Bottom of the lowest band, from local energies, in a hexagonal lattice with plane group p3m1

A particle in the infinite continuum has H = −∇² + V, where

V = C₁
C₁ = sin x − sin y − sin(x − y)

The coordinates are the phases bᵢ·r of the cell's reciprocal basis, so ∇² = ∂x² + ∂x∂y + ∂y², with energies in units of ħ²b₁²/2m. Reciprocal vectors G = (h, j) have integer entries, and |G|² = h² + hj + j². Bound the least energy E₀, which is measured from V's mean.

Bounds are rounded outwards (lower ones down, upper ones up). Percentages come from the printed numbers.

Term by term V ≥ −(1×3) = −3, and subdividing the cell proves V ≥ v = −2.6. To improve on E₀ ≥ −2.6, write H = (∇ + ∇S)†·(∇ + ∇S) + ε, with S real and periodic. Here ε = V + ∇²S − |∇S|² is the local energy of exp(−S). The first term is nonnegative and annihilates exp(−S), so min ε ≤ E₀ ≤ max ε (Barta).

Build S from C₁. Each symmetrized wave C below has −∇²C = tC, so its coefficient in ∇Cᵢ·∇Cⱼ is that in CᵢCⱼ times (tᵢ + tⱼ − t)/2.

wave | t | size at most
C₁ | 1 | 3
C₂ = cos x + cos y + cos(x − y) | 1 | 3
C₃ = cos(2x − y) + cos(x − 2y) + cos(x + y) | 3 | 3
C₄ = cos 2x + cos 2y + cos(2x − 2y) | 4 | 3

C₁² = 3/2 − C₂ + C₃ − (1/2) C₄, so |∇C₁|² = 3/2 − (1/2) C₂ − (1/2) C₃ + (1/2) C₄

For S = s₁C₁, ε has mean −1.5 s₁², and its terms include C₁ times 1 − s₁.

The coefficient 1 would make ∇²S cancel V. Tuned for a term-by-term estimate, S = 0.25 C₁ gives
ε = −0.09375 + 0.75 C₁ + 0.03125 C₂ + 0.03125 C₃ − 0.03125 C₄.
The waves add up to at most 2.532 in size, so E₀ ≥ −2.63, which is no better than v.

Tuned for the true minimum, S = 0.48 C₁ gives
ε = −0.3456 + 0.52 C₁ + 0.1152 C₂ + 0.1152 C₃ − 0.1152 C₄.
Subdivision proves −1.41 ≤ ε ≤ 1.4 everywhere.

Since min ε is concave in S, it can be maximized numerically, and then proved by subdivision. The listed waves join S in order of their terms' sizes in the last ε above. The shortfall is measured from the upper end of −1.13623 ≤ E₀ ≤ −1.13622, which Ritz's method and a Schur complement give in 535 fully symmetric functions (the ground state is positive, so it has that symmetry).

waves in S | rounded coefficient of C₁ | E₀ ≥ | relative shortfall | time
C₁ | 0.48 | −1.401 | 23% | 20 ms
+ C₂, C₃ | 0.59 | −1.202 | 5.8% | 27 ms
+ C₄ | 0.61 | −1.196 | 5.3% | 47 ms
+ 4 more from the previous row's ε | 0.70 | −1.159 | 2.0% | 0.1 s
+ 8 more from the previous row's ε | 0.76 | −1.149 | 1.1% | 0.6 s
+ 16 more from the previous row's ε | 0.77 | −1.1440 | 0.68% | 1.6 s

Add one wave to C₁ and optimize again. C₂ with a rounded coefficient of 0.14 gives E₀ ≥ −1.298 (removing 39% of the shortfall), C₃ with 0.027 gives −1.376 (9.4%) and C₄ with −0.025 gives −1.259 (54%).

Second-order perturbation theory gives −1²×(3/2)/1 ≈ −1.500, which is provably too low, by about 32% of |E₀|.